Order of two Bloch levels at M in a hexagonal lattice with plane group p6mm

A particle in the infinite continuum has H = −∇² + V, with

V = −0.8 C₁ + 0.5 C₂ + 0.5 C₃
C₁ = cos x + cos y + cos(x − y)
C₂ = cos 2x + cos 2y + cos(2x − 2y)
C₃ = cos(4x − 2y) + cos(2x − 4y) + cos(2x + 2y)

The coordinates are the phases bᵢ·r of the cell's reciprocal basis, so ∇² = ∂x² + ∂x∂y + ∂y², with energies in units of ħ²b₁²/2m. Reciprocal vectors G = (h, j) have integer entries, and |G|² = h² + hj + j².

At Bloch vector k = (1/2, 0), sector A is even under (x, y) → (−x, −x + y) and (x, x − y). Sector B is even under (x, x − y), and odd under (−x, −x + y). Bound their lowest levels, E_A and E_B, and Δ = E_B − E_A.

Bounds are rounded outwards (lower ones down, upper ones up), and each term in a sum's upper bound is rounded up. Percentages, and bounds on Δ for this V, come from the printed numbers.

Term by term V ≥ −(0.8×3 + 0.5×3 + 0.5×3) = −5.4, and subdividing the cell proves V ≥ v = −2.36.

Sector A has symmetrized waves of kinetic energy 0.25, 0.75, 1.75, …, of which ten are needed.

function | kinetic energy t | mean square
f₁ = cos(x/2) | 0.25 | 1/2
f₂ = cos(x/2 − y) | 0.75 | 1/2
f₃ = cos(3x/2 − y) + cos(x/2 + y) | 1.75 | 1
f₄ = cos(3x/2) | 2.25 | 1/2
f₅ = cos(3x/2 − 2y) + cos(x/2 − 2y) | 3.25 | 1
f₆ = cos(5x/2 − 2y) + cos(x/2 + 2y) | 5.25 | 1
f₇ = cos(5x/2) | 6.25 | 1/2
f₈ = cos(7x/2 − 2y) + cos(3x/2 + 2y) | 9.25 | 1
f₉ = cos(5x/2 − 4y) + cos(3x/2 − 4y) | 12.25 | 1
f₁₀ = cos(9x/2 − 2y) + cos(5x/2 + 2y) | 15.25 | 1

C₁f₁ = (1/2) f₁ + f₂ + (1/2) f₃ + (1/2) f₄
C₂f₁ = (1/2) f₄ + (1/2) f₅ + (1/2) f₆ + (1/2) f₇
C₃f₁ = (1/2) f₈ + (1/2) f₉ + (1/2) f₁₀
Vf₁ = −0.4 f₁ − 0.8 f₂ − 0.4 f₃ − 0.15 f₄ + 0.25 f₅ + 0.25 f₆ + 0.25 f₇ + 0.25 f₈ + 0.25 f₉ + 0.25 f₁₀

So f₁ has energy θ = 0.25 − 0.4 = −0.15, and squared couplings (after normalization) w₂ = 0.8² = 0.64, w₃ = 0.4²×2 = 0.32, w₄ = 0.15² = 0.0225, w₅ = 0.25²×2 = 0.125, w₆ = 0.25²×2 = 0.125, w₇ = 0.25² = 0.0625, w₈ = 0.25²×2 = 0.125, w₉ = 0.25²×2 = 0.125 and w₁₀ = 0.25²×2 = 0.125. W = V − v is nonnegative with mean 1.96 in f₁, so Cauchy–Schwarz gives W ≥ |Wf₁⟩⟨Wf₁|/⟨f₁, Wf₁⟩ (Aronszajn). This rank-one term lifts the lowest level of −∇² + v from −2.11 to at least E, for any E between that and the next level, −1.61, at which Σ w/(t + v − E) ≤ 1.96²/(E + 2.11) − 1.96. At E = −1.71 the left side is 0.64/0.1 + 0.32/1.1 + 0.0225/1.6 + 0.125/2.6 + 0.125/4.6 + 0.0625/5.6 + 0.125/8.6 + 0.125/11.6 + 0.125/14.6 ≤ 6.400 + 0.291 + 0.015 + 0.049 + 0.028 + 0.012 + 0.015 + 0.011 + 0.009 = 6.830 and the right is at least 7.644, so E_A ≥ −1.71. V averages 0 in f₂, so f₁ + u f₂ has energy (−0.15 − 1.6 u + 0.75 u²)/(1 + u²), and u = 0.58 gives E_A ≤ −0.61.

Sector B starts at t = 0.25, 1.75, 2.25, …, of which nine are needed.

function | t | mean square
g₁ = sin(x/2) | 0.25 | 1/2
g₂ = sin(3x/2 − y) + sin(x/2 + y) | 1.75 | 1
g₃ = sin(3x/2) | 2.25 | 1/2
g₄ = sin(3x/2 − 2y) − sin(x/2 − 2y) | 3.25 | 1
g₅ = sin(5x/2 − 2y) + sin(x/2 + 2y) | 5.25 | 1
g₆ = sin(5x/2) | 6.25 | 1/2
g₇ = sin(7x/2 − 2y) + sin(3x/2 + 2y) | 9.25 | 1
g₈ = sin(5x/2 − 4y) − sin(3x/2 − 4y) | 12.25 | 1
g₉ = sin(9x/2 − 2y) + sin(5x/2 + 2y) | 15.25 | 1

C₁g₁ = −(1/2) g₁ + (1/2) g₂ + (1/2) g₃
C₂g₁ = −(1/2) g₃ − (1/2) g₄ + (1/2) g₅ + (1/2) g₆
C₃g₁ = −(1/2) g₇ + (1/2) g₈ + (1/2) g₉
Vg₁ = 0.4 g₁ − 0.4 g₂ − 0.65 g₃ − 0.25 g₄ + 0.25 g₅ + 0.25 g₆ − 0.25 g₇ + 0.25 g₈ + 0.25 g₉

Here θ = 0.25 + 0.4 = 0.65, and w₂ = 0.4²×2 = 0.32, w₃ = 0.65² = 0.4225, w₄ = 0.25²×2 = 0.125, w₅ = 0.25²×2 = 0.125, w₆ = 0.25² = 0.0625, w₇ = 0.25²×2 = 0.125, w₈ = 0.25²×2 = 0.125 and w₉ = 0.25²×2 = 0.125. Now W has mean 2.76, and E = −0.77 lies between −2.11 and −0.61. The sum is 0.32/0.16 + 0.4225/0.66 + 0.125/1.66 + 0.125/3.66 + 0.0625/4.66 + 0.125/7.66 + 0.125/10.66 + 0.125/13.66 ≤ 2.000 + 0.641 + 0.076 + 0.035 + 0.014 + 0.017 + 0.012 + 0.010 = 2.805, against 2.76²/1.34 − 2.76 ≥ 2.924, so E_B ≥ −0.77. V averages −0.25 in g₂, so g₁ + u g₂ has energy (0.65 − 1.6 u + 3 u²)/(1 + 2 u²), and u = 0.35 gives E_B ≤ 0.37.

So far −0.16 ≤ Δ ≤ 2.08, which leaves the order open. Now let P project on a sector's n functions of least kinetic energy, listed above or not. Ritz's upper bound ignores the rest. Schur's lower bound keeps the couplings to them, but lowers V to −2.36 among them. Aronszajn's lowers W = V + 2.36 ≥ 0 to WP(PWP)⁻¹PW, and also bounds the second level, which Temple's inequality needs.

sector | n | Ritz (upper) | Schur | Aronszajn | Temple | (upper − best lower)/splitting | time
A | 1 | −0.15 | −2.03 | −1.71 | no bound | 197% | 2 ms
A | 3 | −0.74 | −0.93 | −0.89 | −1.67 | 19% | 2 ms
A | 7 | −0.782 | −0.847 | −0.842 | −1.102 | 7.6% | 2 ms
A | 16 | −0.8256 | −0.8354 | −0.8351 | −0.9072 | 1.2% | 2 ms
A | 36 | −0.834152 | −0.834173 | −0.834173 | −0.834588 | 0.0026% | 3 ms
A | 80 | −0.83417153 | −0.83417154 | −0.83417154 | −0.83417159 | 1.3×10⁻⁶% | 8 ms
B | 1 | 0.65 | −0.95 | −0.77 | no bound | 179% | 2 ms
B | 3 | 0.05 | −0.17 | −0.14 | −0.59 | 24% | 2 ms
B | 7 | −0.017 | −0.046 | −0.045 | −0.215 | 3.5% | 2 ms
B | 16 | −0.0366 | −0.0411 | −0.0409 | −0.0860 | 0.54% | 2 ms
B | 36 | −0.0405507 | −0.0405585 | −0.0405584 | −0.0407591 | 0.00097% | 3 ms

Hence 0.79361313 ≤ Δ ≤ 0.79362084, and A is lower. Among all the levels at this k (uncertified), E_A is band 1 and E_B is band 2.

First-order perturbation theory gives Δ = 0.8. Second order gives −0.15 − 0.64/0.5 − 0.32/1.5 − 0.0225/2 − 0.125/3 − 0.125/5 − 0.0625/6 − 0.125/9 − 0.125/12 − 0.125/15 ≈ −1.764 for A, which is provably too low, by about 117% of |Δ|. For B it gives 0.65 − 0.32/1.5 − 0.4225/2 − 0.125/3 − 0.125/5 − 0.0625/6 − 0.125/9 − 0.125/12 − 0.125/15 ≈ 0.116, which is provably too high, by about 20% of |Δ|.

By Hellmann–Feynman, ⟨C⟩ is a level's slope in that term's amplitude. The means in the converged states are uncertified, and the last column is proved.

term | mean in f₁ | in state A | in g₁ | in state B | Δ without the term
C₁ | 1/2 | 1.68 | −1/2 | 0.89 | [−0.000001, 0.000001]
C₂ | 0 | 0.13 | 0 | −0.39 | [1.11, 1.12]
C₃ | 0 | −0.15 | 0 | −0.14 | [0.781, 0.782]